One electron on the bare nuclei of C₂H₃ClS (SMILES C=C(S)Cl)

The 7 nuclei of C₂H₃ClS are fixed by this idealized Z-matrix, in bohr and degrees:
C1
C2 C1 2.5
S3 C2 3.25 C1 122
Cl4 C2 3.25 C1 120 S3 180
H5 C1 2.05 C2 121 S3 180
H6 C1 2.05 C2 122 S3 0
H7 S3 2.55 C2 97 C1 180
One nonrelativistic electron in ℝ³ has H = −½Δ − Σ Zᵢ/rᵢ in atomic units. We enclose the deepest levels of this ion, C₂H₃ClS⁴⁷⁺.

Bounds are rounded outwards (lower ones down, upper ones up). Percentages come from the printed numbers.

Near a nucleus Z, the other 6 attract by Φ + U₁ + U₂ + …, where the multipole Uₗ has the angular mean square (Mₗrˡ)²/(2l+1), so M₁ is the field. Its 1s level should be near e = −Z²/2 − Φ. Distances are shown rounded, but all sums use them unrounded.
S3: Φ = 6/5.04 + 6/3.25 + 17/5.57 + 1/6.94 + 1/5.41 + 1/2.55 ≈ 6.808, so e ≈ −134.808. The fields, 0.57 from C2, 0.55 from Cl4, 0.24 from C1, 0.15 from H7 and 2 more, combine to M₁ = 1.31; M₂ = 0.259 and M₃ = 0.071.
Cl4: Φ = 6/4.99 + 6/3.25 + 16/5.57 + 1/5.29 + 1/6.92 + 1/5.10 ≈ 6.449, so e ≈ −150.949. The fields, 0.57 from C2, 0.52 from S3, 0.24 from C1, 0.038 from H7 and 2 more, combine to M₁ = 1.30; M₂ = 0.273 and M₃ = 0.064.

Cutting space into disjoint balls and their exterior, with Neumann conditions, lowers every level. For a nucleus alone in a ball of radius d, the slopes of hydrogen's regular s and p solutions at Zd give floors, in units of Z²: Cl (d = 0.9) has its first two levels above −0.501×289 and −0.126×289; S (d = 0.9) has its first two levels above −0.501×256 and −0.127×256; C (d = 0.7) has no level under −0.522×36; H (d = 0.6) has no level under −2.557. In Cl4's ball the others attract by at most Σ Z/(distance − 0.9) ≈ 6/4.09 + 6/2.35 + 16/4.67 + 1/4.39 + 1/6.02 + 1/4.20, which rounds up to 8.1. The exterior's potential is harmonic, so it is lowest on some ball's surface. For each ball, here are that attraction, the floors under its first two levels, and the floor under the potential on its surface.
ball | others | first | second | surface
C1 | 12.7 | −31.5 | – | −21.3
C2 | 17.2 | −36.0 | – | −25.8
S3 | 8.7 | −137.0 | −41.3 | −26.5
Cl4 | 8.1 | −152.9 | −44.6 | −27.0
H7 (the worst H) | 14.9 | −17.5 | – | −16.6
So at most 2 levels lie under ρ = −44.6, set by Cl4's second level, and the ground energy is at least −152.9, against −1152 for the united atom. The balls tried give no ρ a full hartree above the 1s levels of C, so those aren't enclosed.

With that count, Temple's lower bound lies about σ²/(−44.6 − e) under the energy of a trial function with variance σ². A plain 1s has σ² ≈ M₁²/Z² + 9M₂²/2Z⁴ + 45M₃²/Z⁶. The factor 1 + Σ Uₗ(1/(lZ²) + r/((l+1)Z)), over l ≤ L, cancels those multipoles and gains about 9M₁²/4Z⁴ + 15M₂²/2Z⁶ + 525M₃²/8Z⁸.
S3: σ² ≈ 1.31²/256 + 0.259²/14564 + 0.071²/372827 ≈ 0.0067, and with every remainder bounded it is at most 0.0068, costing 0.0068/90.2 = 7.5×10⁻⁵. Polarizing gains 5.9×10⁻⁵ + 3.0×10⁻⁸ + 7.7×10⁻¹¹, and leaves σ² ≤ 5.1×10⁻⁶, 4.1×10⁻⁸, 2.6×10⁻⁸ for L = 1, 2, 3.
Cl4: σ² ≈ 1.30²/289 + 0.273²/18560 + 0.064²/536390 ≈ 0.0059, and with every remainder bounded it is at most 0.0059, costing 0.0059/106 = 5.6×10⁻⁵. Polarizing gains 4.6×10⁻⁵ + 2.3×10⁻⁸ + 3.9×10⁻¹¹, and leaves σ² ≤ 4.4×10⁻⁶, 2.4×10⁻⁸, 1.5×10⁻⁸ for L = 1, 2, 3.

Lehmann's method treats the 2 functions together: if (H−λ)(H−ρ) is negative on the span of m of them, m levels lie between λ and ρ. Terms between sites are bounded by Cauchy–Schwarz. This and Ritz's upper bounds take 0.2 s of interval arithmetic. The table has each level's enclosure without polarization, its widths before rounding as L grows, and the best enclosure.
level | near | L=0 | widths at L=1, 2, 3 | best | width/Φ
1 | Cl4 | [−150.949214, −150.949158] | 4×10⁻⁸, 2×10⁻¹⁰, 1×10⁻¹⁰ | [−150.949204034, −150.949204033] | 2×10⁻⁸%
2 | S3 | [−134.808541, −134.808466] | 6×10⁻⁸, 4×10⁻¹⁰, 3×10⁻¹⁰ | [−134.808525156, −134.808525155] | 1×10⁻⁸%

To more digits S3's e is in [−134.8084661, −134.8084660], so level 2 lies between 5.90×10⁻⁵ and 5.92×10⁻⁵ below it. The balls' −152.9 was 1.3% too low.